The equation of state of the extended Hubbard model on the distorted diamond chain

Spin-½ electrons move on an infinite one-dimensional lattice with sites A, B and C in each cell. Each cell's bonds, with the far end's cell offset in brackets, are of two types:
  α (strong sides): A–B, C–A(1), with t = 1, V = 1
  β (weak sides): A–C, B–A(1), with t = 0.5, V = 0.5
Coordination numbers are 4 for A, and 2 for B and C.

  H = Σ_bonds [−t T_ij + V n_i n_j] + Σ_sites U d_i,

with T_ij = Σ_σ (c†_iσ c_jσ + h.c.), n_i = n_i↑ + n_i↓ and d_i = n_i↑ n_i↓. Here U = 4. Let e(n) be the ground-state energy per site at n electrons per site. What do bounds on it prove about the chemical potential, the charge gap at n = 4/3 and phase separation?

Bounds are rounded outwards (lower ones down, upper ones up), the lines' intercepts down and trial values Φ up; a tiny safety margin can shift even round values. Percentages come from the printed numbers.

Lower bounds come from Anderson's argument. In a symmetry-averaged state equivalent terms have equal means, so one cell of H − μ Σ n_i has the same mean as any cluster operator h with the same total coefficient for each type of term. That mean is at least the lowest level of h over all particle numbers. The equivalent sites are B ~ C. The coefficients are optimized on the sites A0 B0 C0 A1, and then on A0 B0 C0 A1 B1 C1 A2, there with T_ij and S_i·S_j allowed on further pairs (S_i the spin at i), in 1 s a point. Sites are named by position, so B1 is site B of cell 1. Upper bounds are from matrix-product states of bond dimension up to 56. The gap between the two is given relative to the energy that the upper bound gains over uncorrelated sites, filled at random so as to minimize just the on-site terms.

At n = 4/3, with sites numbered from 1 as listed, the coefficients on four sites, at μ = 6.24, round to
  h = −2(T_12 + T_34)/2 − (T_13 + T_24)/2 + 4(d_1 + d_4)/2 + 8(d_2 + d_3)/2 + 2(n_1 n_2 + n_3 n_4)/2 + (n_1 n_3 + n_2 n_4)/2 − 6.24(n_1 + n_4)/2 − 12.48(n_2 + n_3)/2.
With 0, 1, 2, … electrons the lowest levels are about 0.00, −6.84, −13.19, −16.77, −19.348, −19.349, −18.62, −16.36, −13.44. The proved minimum gives e ≥ [−19.3486 + 6.24 × 4]/3 ≥ 1.8704. A separate certificate, not shown, has less rounded coefficients, and its own minimum over all particle numbers gives 1.8705.

The table's other lower bounds, including all those on 7 sites, come from separate certificates that are not shown. Unless stated otherwise, what follows uses the better lower bound in each row. Each certificate holds at every density, as a line of slope μ below e(n).
n | lower bound, 4 sites | lower bound, 7 sites | upper bound | uncorrelated sites | gap | the better bound's line
1/6 | −0.3536 | −0.3394 | −0.3246 | 0.0278 | 4.2% | −0.0633 − 1.657n
1/3 | −0.5990 | −0.5489 | −0.5188 | 0.1111 | 4.8% | −0.3406 − 0.625n
1/2 | −0.7547 | −0.5628 | −0.5196 | 0.2500 | 5.6% | −0.7408 + 0.356n
2/3 | −0.5484 | −0.4157 | −0.3982 | 0.4444 | 2.1% | −1.4097 + 1.491n
5/6 | −0.2720 | −0.0791 | −0.0461 | 0.6944 | 4.5% | −1.9691 + 2.268n
1 | 0.1593 | 0.4039 | 0.4198 | 1.0000 | 2.7% | −3.4491 + 3.853n
4/3 | 1.8705 | 1.9558 | 1.9684 | 3.1111 | 1.1% | −5.8602 + 5.862n
5/3 | 4.4193 | 4.4447 | 4.4512 | 5.4444 | 0.65% | −11.4187 + 9.518n
11/6 | 6.1503 | 6.1664 | 6.1746 | 6.6944 | 1.6% | −13.4796 + 10.716n
Exactly, e(0) = 0 and e(2) = 8.

Since e is convex, its slopes on either side of n lie between those of any chords to a lower and a higher density. The best chords give:
  n = 1/6: μ ≥ (−0.3394 − 0)/(1/6) ≥ −2.04 and μ ≤ (−0.5188 + 0.3394)/(1/6) ≤ −1.07
  n = 1/3: μ ≥ (−0.5489 + 0.3246)/(1/6) ≥ −1.35 and μ ≤ (−0.5196 + 0.5489)/(1/6) ≤ 0.18
  n = 1/2: μ ≥ (−0.5628 + 0.5188)/(1/6) ≥ −0.27 and μ ≤ (−0.3982 + 0.5628)/(1/6) ≤ 0.99
  n = 2/3: μ ≥ (−0.4157 + 0.5196)/(1/6) ≥ 0.62 and μ ≤ (−0.0461 + 0.4157)/(1/6) ≤ 2.22
  n = 5/6: μ ≥ (−0.0791 + 0.3982)/(1/6) ≥ 1.91 and μ ≤ (0.4198 + 0.0791)/(1/6) ≤ 3.00
  n = 1: μ ≥ (0.4039 + 0.0461)/(1/6) ≥ 2.70 and μ ≤ (1.9684 − 0.4039)/(1/3) ≤ 4.70
  n = 4/3: μ ≥ (1.9558 − 0.4198)/(1/3) ≥ 4.60 and μ ≤ (4.4512 − 1.9558)/(1/3) ≤ 7.49
  n = 5/3: μ ≥ (4.4447 − 1.9684)/(1/3) ≥ 7.42 and μ ≤ (6.1746 − 4.4447)/(1/6) ≤ 10.38
  n = 11/6: μ ≥ (6.1664 − 4.4512)/(1/6) ≥ 10.29 and μ ≤ (8 − 6.1664)/(1/6) ≤ 11.01
The charge gap at n = 4/3, the jump of the slope, is at most 7.49 − 4.60 = 2.89. Chords cannot show that it is positive.

If two densities coexist, e is linear between them. That rules out these pairs, and any that enclose them:
  0 and 1/3: mixed with weights 1/2 and 1/2, they have energy at least −0.2745, but e(1/6) ≤ −0.3246;
  1/6 and 1/2: mixed with weights 1/2 and 1/2, they have energy at least −0.4511, but e(1/3) ≤ −0.5188;
  1/3 and 2/3: mixed with weights 1/2 and 1/2, they have energy at least −0.4823, but e(1/2) ≤ −0.5196;
  1/2 and 5/6: mixed with weights 1/2 and 1/2, they have energy at least −0.3210, but e(2/3) ≤ −0.3982;
  2/3 and 1: mixed with weights 1/2 and 1/2, they have energy at least −0.0059, but e(5/6) ≤ −0.0461;
  5/6 and 4/3: mixed with weights 2/3 and 1/3, they have energy at least 0.5992, but e(1) ≤ 0.4198;
  1 and 5/3: mixed with weights 1/2 and 1/2, they have energy at least 2.4243, but e(4/3) ≤ 1.9684;
  4/3 and 11/6: mixed with weights 1/3 and 2/3, they have energy at least 4.7628, but e(5/3) ≤ 4.4512;
  5/3 and 2: mixed with weights 1/2 and 1/2, they have energy at least 6.2223, but e(11/6) ≤ 6.1746.

At a given μ the density minimizes e − μn. A line a + sn and a trial value Φ of e − μn then require a + (s − μ)n ≤ Φ.
  At μ = 1 the state with n = 2/3 reaches −1.0648, so n ≥ (−1.0648 + 0.7408)/(0.356 − 1) ≥ 0.50 and n ≤ (−1.0648 + 1.4097)/(1.491 − 1) ≤ 0.71.
  At μ = 3.5 the state with n = 1 reaches −3.0802, so n ≥ (−3.0802 + 1.9691)/(2.268 − 3.5) ≥ 0.90 and n ≤ (−3.0802 + 3.4491)/(3.853 − 3.5) ≤ 1.05.
  At μ = 6 the state with n = 4/3 reaches −6.0316, so n ≥ (−6.0316 + 5.8602)/(5.862 − 6) ≥ 1.24 and n ≤ (−6.0316 + 11.4187)/(9.518 − 6) ≤ 1.54.
  At μ = 8 the state with n = 5/3 reaches −8.8821, so n ≥ (−8.8821 + 5.8602)/(5.862 − 8) ≥ 1.41 and n ≤ (−8.8821 + 11.4187)/(9.518 − 8) ≤ 1.68.